Choosing moments to bound the energy of a C₁₂H₁₂ hydrocarbon with one octagon in the Pariser–Parr–Pople model

The molecule is C₁₂H₁₂, with the SMILES C=CC1=CC=C(C=C)C=CC=C1. Its 12 carbons, numbered in that order, have one π orbital each, and the 12 bonds are 1–2–…–8, 9–10–11–12, 3–12 and 6–9. The Hamiltonian is H = −Σ tᵢⱼhᵢⱼ + U Σ nᵢ↑nᵢ↓ + Σ Vᵢⱼ(nᵢ − 1)(nⱼ − 1), where hᵢⱼ = Σσ (c†ᵢσ cⱼσ + h.c.) hops along a bond. The hopping tᵢⱼ is 2.6 eV on 1–2 and 7–8, 2.2 eV on 2–3 and 6–7, and 2.4 eV on the other bonds, with U = 11.26 eV. The geometry is idealized as flat, with bonds of 1.4 Å, regular rings, radial bonds from the rings and 120° angles in the chains; 1–2–3–4 and 5–6–7–8 are trans. The last sum has each pair of atoms once. At r Å apart, Vᵢⱼ is Ohno's form U/√(1 + (Ur/14.4)²) rounded to 0.01 eV, which at the shortest distances gives 7.59 eV at 1.40 Å, 5.42 eV at 2.33 Å and 5.25 eV at 2.425 Å.

E₀ is the lowest energy of this finite lattice model with 12 π electrons. Which of 10 families of constraints raise a lower bound on it most cheaply?

Bounds are rounded outwards (lower ones down, upper ones up). Unless stated otherwise, gaps and percentages come from the printed numbers.

The Hückel levels are ±5.178, ±4.303, ±3.569, ±2.539, ±2.183 and 0 (twice) eV, so 12 free electrons leave an open shell, with two in the two orbitals at 0 eV, at a total of −35.54 eV. With the interaction, the best determinant found, which breaks spin symmetry with |n↑ − n↓| up to 0.46, gives E₀ ≤ −24.050 eV, and a Lanczos vector of spin 0 over 853,776 determinants gives E₀ ≤ −25.613 eV. Their difference, 1.563 eV, serves as the correlation energy.

A ground state makes the matrix ⟨A†B⟩ positive semidefinite for A, B in any list of operators, and has ⟨A†(Σnᵢ − 12)⟩ = 0, so the least ⟨H⟩ under these conditions is a lower bound. The first list has 1, cᵢσ, nᵢ, nᵢ↑nᵢ↓, cᵢ↑cᵢ↓, the spins Sᵢ and their adjoints. Averaging over spin rotations, particle–hole conjugation and the symmetry (1↔8, 2↔7, 3↔6, 4↔5, 9↔12, 10↔11) leaves 171 unknown moments, and the bound is −35.545 eV, which up to rounding is no better than dropping the interaction. No state has the optimal moments found. They make atom 2 empty, single and double with probabilities p₀ = 0.000, p₁ = 1.000 and p₂ = 0.000, for which Cauchy–Schwarz limits √(⟨h₁₂⟩² + ⟨h₂₃⟩²) to √(8p₁)(√p₀ + √p₂) = 0.00, yet they have √(1.769² + 0.854²) = 1.96.

At atom 3 the equations of motion are
  [c₃↑, H] = −2.2c₂↑ − 2.4c₄↑ − 2.4c₁₂↑ + 11.26n₃↓c₃↑ + φc₃↑,
  [n₃↓c₃↑, H] = 11.26n₃↓c₃↑ + φn₃↓c₃↑ − 2.2(n₃↓c₂↑ − S⁻₃c₂↓ + c†₂↓c₃↑c₃↓) − 2.4(n₃↓c₄↑ − S⁻₃c₄↓ + c†₄↓c₃↑c₃↓) − 2.4(n₃↓c₁₂↑ − S⁻₃c₁₂↓ + c†₁₂↓c₃↑c₃↓),
where φ = 7.59(n₂ − 1) + 7.59(n₄ − 1) + 7.59(n₁₂ − 1) + 5.25(n₁ − 1) + … is the potential of the other atoms.
They suggest some of these 10 candidates, each taken together with adjoints, spin-rotated images and i ↔ j:
- Hubbard operators: nᵢ↓cᵢ↑ on the 12 atoms
- bond hops: c†ᵢσ cⱼσ′ on the 12 bonds
- bond pairs: cᵢσ cⱼσ′ on the 12 bonds
- spin-dressed electrons: Sᶻᵢcⱼ↑ + S⁻ᵢcⱼ↓ on the 12 bonds
- pair-dressed holes: c†ⱼ↓cᵢ↑cᵢ↓ on the 12 bonds
- spin-3/2 operators: S⁺ᵢcⱼ↓ on the 12 bonds
- spin twists: Sᵢ×Sⱼ on the 12 bonds
- distant spin dressings: Sᶻᵢcₖ↑ + S⁻ᵢcₖ↓ on the 14 pairs i, k two bonds apart
- distant pair dressings: c†ₖ↓cᵢ↑cᵢ↓ on the 14 pairs i, k two bonds apart
- three-site density matrices: ρ ⪰ 0 on the 14 connected triples

Each round tries every candidate left. The table gives the share of the remaining gap that it closes, and in brackets the moments that it adds. Of those that close at least 2% and a third of the round's largest share, the best per added moment is kept. A row ends when its family is kept. We stop after six rounds. Figures for sets whose bounds aren't printed use unrounded values.

candidate | round 1 | round 2 | round 3 | round 4 | round 5 | round 6
Hubbard operators | 48% (51)
bond hops | 75% (197) | 57% (197)
bond pairs | 28% (72) | 0% (72) | 1% (58) | 1% (58) | 0.2% (58) | <0.1% (58)
spin-dressed electrons | 0% (131) | 10% (184) | 19% (177) | 25% (149)
pair-dressed holes | 31% (117) | 1% (177) | 10% (163) | 2% (149) | 7% (253)
spin-3/2 operators | 0% (85) | 0% (78) | 0% (71) | 2% (57) | 0% (57) | 0% (57)
spin twists | 0% (36) | 0% (36) | 0.4% (103) | 10% (82) | 1% (82) | 0.3% (82)
distant spin dressings | 0% (164) | 8% (234) | 13% (234) | 13% (220) | 3% (360) | 2% (468)
distant pair dressings | 0% (175) | 13% (245) | 5% (245) | 3% (231) | 3% (355) | 3% (479)
three-site density matrices | 55% (259) | 37% (238) | 22% (203)

round | added | moments | largest block | seconds for the kept set | E₀ ≥ | gap/correlation energy
1 | Hubbard operators | 222 | 12 | 0.1 | −30.784 | 331%
2 | bond hops | 419 | 14 | 0.3 | −27.827 | 142%
3 | three-site density matrices | 622 | 14 | 1.1 | −27.332 | 110%
4 | spin-dressed electrons | 771 | 24 | 1.3 | −26.905 | 83%
5 | pair-dressed holes | 1024 | 36 | 1.8 | −26.817 | 77%
6 | distant pair dressings | 1503 | 50 | 4.2 | −26.779 | 75%

The distant pair dressings work together with the Hubbard operators: they raise the bound by under 0.001 eV in round 1, but by 0.654 eV in round 2. Once the Hubbard operators are in, the gain from pair-dressed holes falls from 3.096 eV to 0.066 eV. Leaving one family out of the final set multiplies its gap by 1.08 (Hubbard operators), 2.0 (bond hops), 1.19 (three-site density matrices), 1.36 (spin-dressed electrons), 1.08 (pair-dressed holes) and 1.03 (distant pair dressings).

Here are some uncertified moments of the optima found, beside the symmetry-averaged trial state's. Some spin correlations are left out.

moment | round 1 | round 2 | round 6 | trial state
⟨n₁↑n₁↓⟩ | 0.138 | 0.152 | 0.162 | 0.163
⟨n₂↑n₂↓⟩ | 0.194 | 0.182 | 0.182 | 0.184
⟨n₃↑n₃↓⟩ | 0.220 | 0.180 | 0.191 | 0.179
⟨n₄↑n₄↓⟩ | 0.157 | 0.162 | 0.177 | 0.165
⟨n₉↑n₉↓⟩ | 0.176 | 0.163 | 0.178 | 0.166
⟨h₁₂⟩ | 1.669 | 1.688 | 1.714 | 1.747
⟨h₂₃⟩ | 0.899 | 0.795 | 0.734 | 0.690
⟨h₃₄⟩ | 1.065 | 1.094 | 1.068 | 1.006
⟨h₃,₁₂⟩ | 1.097 | 1.133 | 1.121 | 1.104
⟨h₄₅⟩ | 1.291 | 1.289 | 1.258 | 1.253
⟨S₁·S₂⟩ | – | – | −0.423 | −0.434
⟨S₂·S₃⟩ | – | – | −0.099 | −0.082
⟨S₃·S₄⟩ | – | – | −0.221 | −0.211
⟨S₃·S₁₂⟩ | – | – | −0.236 | −0.239

The mean occupations per one-electron orbital, each rounded on its own, are:

level | round 1 | round 2 | round 6 | trial state
−5.178 | 1.997 | 1.992 | 1.973 | 1.970
−4.303 | 1.995 | 1.986 | 1.976 | 1.952
−3.569 | 1.990 | 1.986 | 1.965 | 1.936
−2.539 | 1.962 | 1.958 | 1.935 | 1.919
−2.183 | 1.958 | 1.953 | 1.936 | 1.901
0.000 | 1.000 | 1.000 | 1.000 | 1.000
2.183 | 0.042 | 0.047 | 0.064 | 0.099
2.539 | 0.038 | 0.042 | 0.065 | 0.080
3.569 | 0.010 | 0.014 | 0.035 | 0.064
4.303 | 0.005 | 0.014 | 0.024 | 0.048
5.178 | 0.003 | 0.008 | 0.027 | 0.030

With the multipliers checked in interval arithmetic, the families kept give −26.779 ≤ E₀ ≤ −25.613 eV.